The order of the low levels of LiHeH⁴⁺ (line with spacings R and 2R, R = 1.25 bohr)

Two electrons move in the continuum around fixed nuclei: H, He and Li lie on a line in that order, with spacings R and 2R, where R = 1.25. In atomic units Ĥ = h₁ + h₂ + 1/r₁₂, with h = −∇²/2 − 1/r_H − 2/r_He − 3/r_Li. Energies omit the nuclear repulsion, 2/1.25 + 6/2.5 + 3/3.75 = 4.8. The point group is C∞v, of whose rotations about the z axis only multiples of 45° are used to sort the states. Levels are numbered 1¹Σ⁺, 2¹Σ⁺, … in each sector. How much of their order can be proved?

Bounds are rounded outwards (lower ones down, upper ones up). Gaps come from the printed numbers.

The states of h below −1 are counted by the eigenvalues above 1 of its Birman–Schwinger kernel. Expanding that in 1950 Sturmians, with a bound on the rest, shows that eigenvalue number 24 is at most 0.962, so there are only 23: 9×σ + 5×π + 2×δ. Gaussian orbitals |i⟩ approximate those, and 4×σ + 2×π more allow for correlation. Bounds on their residuals prove h ≥ Σ eᵢ|i⟩⟨i| − 1(1 − P), where P projects on all 31. These are the main ones used below, with their radius about the centre of charge, their mean inverse distance from each kind of centre (which shows where they sit) and their e:

orbital | √⟨r²⟩ | ⟨1/r_H⟩ | ⟨1/r_He⟩ | ⟨1/r_Li⟩ | e
1σ | 1.55 | 0.27 | 0.40 | 2.99 | −5.572
2σ | 1.36 | 0.83 | 2.01 | 0.41 | −4.001
3σ | 1.76 | 0.77 | 0.72 | 0.65 | −2.508
1π | 1.92 | 0.35 | 0.51 | 0.66 | −2.224
4σ | 2.4 | 0.83 | 0.85 | 0.46 | −2.048
5σ | 2.7 | 0.26 | 0.33 | 0.79 | −1.914
2π | 2.3 | 0.48 | 0.59 | 0.52 | −1.846

Without repulsion a configuration has its bare energy, the sum of its e. A state with an electron outside P is only known to lie above −5.572 − 1 = −6.572, a ceiling on every bound from these orbitals. Bazley's projection restores part of the repulsion: by Cauchy–Schwarz, 1/r₁₂ is at least the operator that is (Q r₁₂ Q)⁻¹ on a set Q of configurations and 0 elsewhere, so that replacement lowers every level. Here Q holds all 961 products, and the true Ĥ in the same space gives upper bounds (26 s). Each gap is relative to the level's distance below the one-electron ion at −5.572.

level | leading configuration (uncertified) | its bare energy | lower | upper | gap
1¹Σ⁺ | (1σ)² 91% | −5.572 − 5.572 = −11.144 | −9.585 | −9.432 | 4.0%
1³Σ⁺ | 1σ 2σ over 99% | −5.572 − 4.001 = −9.573 | −9.177 | −9.173 | 0.11%
2¹Σ⁺ | 1σ 2σ 93% | −5.572 − 4.001 = −9.573 | −9.165 | −9.151 | 0.39%
2³Σ⁺ | 1σ 3σ 85% | −5.572 − 2.508 = −8.080 | −7.618 | −7.609 | 0.44%
3¹Σ⁺ | 1σ 3σ 76% | −5.572 − 2.508 = −8.080 | −7.591 | −7.574 | 0.85%
1³Π | 1σ 1π 80% | −5.572 − 2.224 = −7.796 | −7.291 | −7.281 | 0.59%
1¹Π | 1σ 1π 74% | −5.572 − 2.224 = −7.796 | −7.280 | −7.267 | 0.77%
3³Σ⁺ | 1σ 4σ 84% | −5.572 − 2.048 = −7.620 | −7.204 | −7.190 | 0.87%
4¹Σ⁺ | 1σ 4σ 71% | −5.572 − 2.048 = −7.620 | −7.162 | −7.129 | 2.1%
5¹Σ⁺ | (2σ)² 94% | −4.001 − 4.001 = −8.002 | −6.949 | −6.861 | 6.8%
2³Π | 1σ 2π 74% | −5.572 − 1.846 = −7.418 | −6.928 | −6.911 | 1.3%
2¹Π | 1σ 2π 65% | −5.572 − 1.846 = −7.418 | −6.894 | −6.863 | 2.4%
4³Σ⁺ | 1σ 5σ 92% | −5.572 − 1.914 = −7.486 | −6.891 | −6.873 | 1.4%

The same calculation puts every other level at −6.840 or above, so exactly 5·1 + 2·2 + 4·3 + 2·6 = 33 states lie lower, counting each level's spin and spatial degeneracy. The proved order is 1¹Σ⁺ < 1³Σ⁺ < 2¹Σ⁺ < 2³Σ⁺ < 3¹Σ⁺ < 1³Π < 1¹Π < 3³Σ⁺ < 4¹Σ⁺ < {5¹Σ⁺, 2³Π, 2¹Π, 4³Σ⁺}, with chains of overlapping enclosures in braces. Within braces, 2³Π lies below 2¹Π and 4³Σ⁺. Repulsion puts 4¹Σ⁺ below 5¹Σ⁺, although 1σ 4σ starts 0.382 above (2σ)².

Separate Temple–Lehmann bounds with correlated Gaussians narrow 1¹Σ⁺ to [−9.444627, −9.4445892], 1³Σ⁺ to [−9.1736609, −9.1736426], 2¹Σ⁺ to [−9.153224, −9.153151] and 1³Π to [−7.284629, −7.283643].

Where one configuration makes up at least half of both a triplet and a singlet of the same symmetry, the best of these enclosures test Hund's rule. The means are those of the pure configuration in each spin:

configuration | levels | ⟨r₁₂⟩ | ⟨1/r₁₂⟩ | singlet − triplet | lower level
1σ 2σ | 1³Σ⁺, 2¹Σ⁺ | 2.63, 2.63 | 0.404, 0.412 | [0.0204186, 0.0205099] | triplet
1σ 3σ | 2³Σ⁺, 3¹Σ⁺ | 2.37, 2.32 | 0.549, 0.647 | [0.018, 0.044] | triplet
1σ 1π | 1³Π, 1¹Π | 2.00, 1.94 | 0.611, 0.686 | [0.003643, 0.017629] | triplet
1σ 4σ | 3³Σ⁺, 4¹Σ⁺ | 3.14, 3.12 | 0.403, 0.453 | [0.028, 0.075] | triplet
1σ 2π | 2³Π, 2¹Π | 2.67, 2.63 | 0.481, 0.532 | [0.017, 0.065] | triplet